A copper complex with 11 nuclei, in a field

An electron spin 1/2 has H = 20 Sᶻ + Σ A S·I (model values, MHz) with 2 × ¹H (I = 1/2, A = 12), 8 × ³¹P (I = 1/2, A = 3) and 1 × ⁶³Cu (I = 3/2, A = −15). Bound the lowest energy E at M = Sᶻ + Σ Iᶻ = −3, 0 and 5.

Bounds are rounded outwards (lower ones down, upper ones up), and the pieces' minima and the coefficients in Hψ/ψ are rounded down. Gains and percentages come from the printed bounds.

A star of bonds has no sign problem, so by Perron–Frobenius each group's total spin K is maximal in the lowest state, K = (1, 4, 3/2). Give each a piece A S·K + βSᶻ − μm, with m = Sᶻ + Kᶻ. These sum to H − μM if Σβ = 20 + 2μ, and then E ≥ μM + the sum of their minima. Their lower Breit–Rabi levels are −A/4 − μm − ½√(A²(K+½)² + 2Aβm + β²), or AK/2 ± β/2 − μm in the stretched states m = ±(K+½). With μ = 0, β = (18, 2, 0) gives E ≥ −17.697 − 8.304 − 11.250 = −37.251 at every M.

Barta's bound is E ≥ min Hψ/ψ for any ψ > 0, with the off-diagonal elements made negative. View a group as 2K qubits with n up, and take ψ = Π zⁿ. To the diagonal energy, flip-flops add −Σ|A|z(2K − n)/2 with the electron up, and −Σ|A|n/(2z) with it down.

M = −3. The basis state Sᶻ = −1/2, Kᶻ = (1, −2, −3/2) gives E ≤ −(20 + 12×1 − 3×2 + 15×3/2)/2 = −24.25. With μ = −2 the minima are:
  A = 12, β = 6.3, at m = −1/2: −3 − 1 − ½√(18² − 75.6 + 6.3²) ≥ −12.487
  A = 3, β = 16.4, at m = −7/2: −0.75 − 7 − ½√(13.5² − 344.4 + 16.4²) ≥ −12.918
  A = −15, β = −6.7, at m = −2 (stretched): −11.25 + 3.35 − 4 ≥ −11.900
So E ≥ −12.487 − 12.918 − 11.900 + 6 = −31.305. With z = (1.35, 0.676, 1), Hψ/ψ is at least:
  electron up, Σn = 3: −37.562 + 14.1n₁ + 2.514n₂, least at (0, 0, 3): −37.562
  electron down, Σn = 4: −9.25 − 10.445n₁ − 3.719n₂, least at (2, 2, 0): −37.578
So E ≥ −37.578 by Barta. Diagonalizing 20 states certifies [−28.304, −28.303], with ⟨Kᶻ⟩ ≈ (0.62, −2.03, −1.23).

M = 0. The basis state Sᶻ = −1/2, Kᶻ = (1, 1, −3/2) gives E ≤ −(20 + 12×1 + 3×1 + 15×3/2)/2 = −28.75. With μ = −1 the minima are:
  A = 12, β = 9.6, at m = 1/2: −3 + 0.5 − ½√(18² + 115.2 + 9.6²) ≥ −14.026
  A = 3, β = 12, at m = −1/2: −0.75 − 0.5 − ½√(13.5² − 36 + 12²) ≥ −9.769
  A = −15, β = −3.6, at m = −2 (stretched): −11.25 + 1.8 − 2 ≥ −11.450
So E ≥ −14.026 − 9.769 − 11.450 = −35.245. With z = (1.6, 1.6, 1), Hψ/ψ is at least:
  electron up, Σn = 6: −51.65 + 15.6n₁ + 3.9n₂, least at (0, 3, 3): −39.95
  electron down, Σn = 7: −9.25 − 9.75n₁ − 2.438n₂, least at (2, 5, 0): −40.94
So E ≥ −40.94 by Barta. Diagonalizing 24 states certifies [−32.157, −32.156], with ⟨Kᶻ⟩ ≈ (0.78, 0.93, −1.31).

M = 5. The basis state Sᶻ = −1/2, Kᶻ = (1, 4, 1/2) gives E ≤ −(20 + 12×1 + 3×4 − 15×1/2)/2 = −18.25. With μ = 6 the minima are:
  A = 12, β = 8, at m = 1/2: −3 − 3 − ½√(18² + 96 + 8²) ≥ −17.000
  A = 3, β = −4, at m = 7/2: −0.75 − 21 − ½√(13.5² − 84 + 4²) ≥ −27.095
  A = −15, β = 28, at m = 1: 3.75 − 6 − ½√(30² − 840 + 28²) ≥ −16.776
So E ≥ −17.000 − 27.095 − 16.776 + 30 = −30.871. With z = (2.28, 12.1, 3.63), Hψ/ψ is at least:
  electron up, Σn = 11: −244.985 + 19.68n₁ + 19.65n₂ + 19.725n₃, least at (2, 8, 1): −28.7
  electron down, Σn = 12: −9.25 − 8.632n₁ − 1.624n₂ + 5.433n₃, least at (2, 8, 2): −28.64
So E ≥ −28.7 by Barta. Diagonalizing 9 states certifies [−25.8345, −25.8344], with ⟨Kᶻ⟩ ≈ (0.87, 3.95, 0.51).

Each bound's distance from the upper end of E's enclosure, relative to that end's gain below the basis state. The last two bounds optimize a log ψ that is quadratic in the n's:
M | gain | pieces | Barta | quadratic, lower | quadratic, upper
−3 | 4.053 | 74% | 229% | −28.93 (15%) | −28.268 (0.86%)
0 | 3.406 | 91% | 258% | −32.89 (22%) | −32.114 (1.2%)
5 | 7.5844 | 66% | 38% | −25.8345 (<0.01%) | −25.8344 (<0.01%)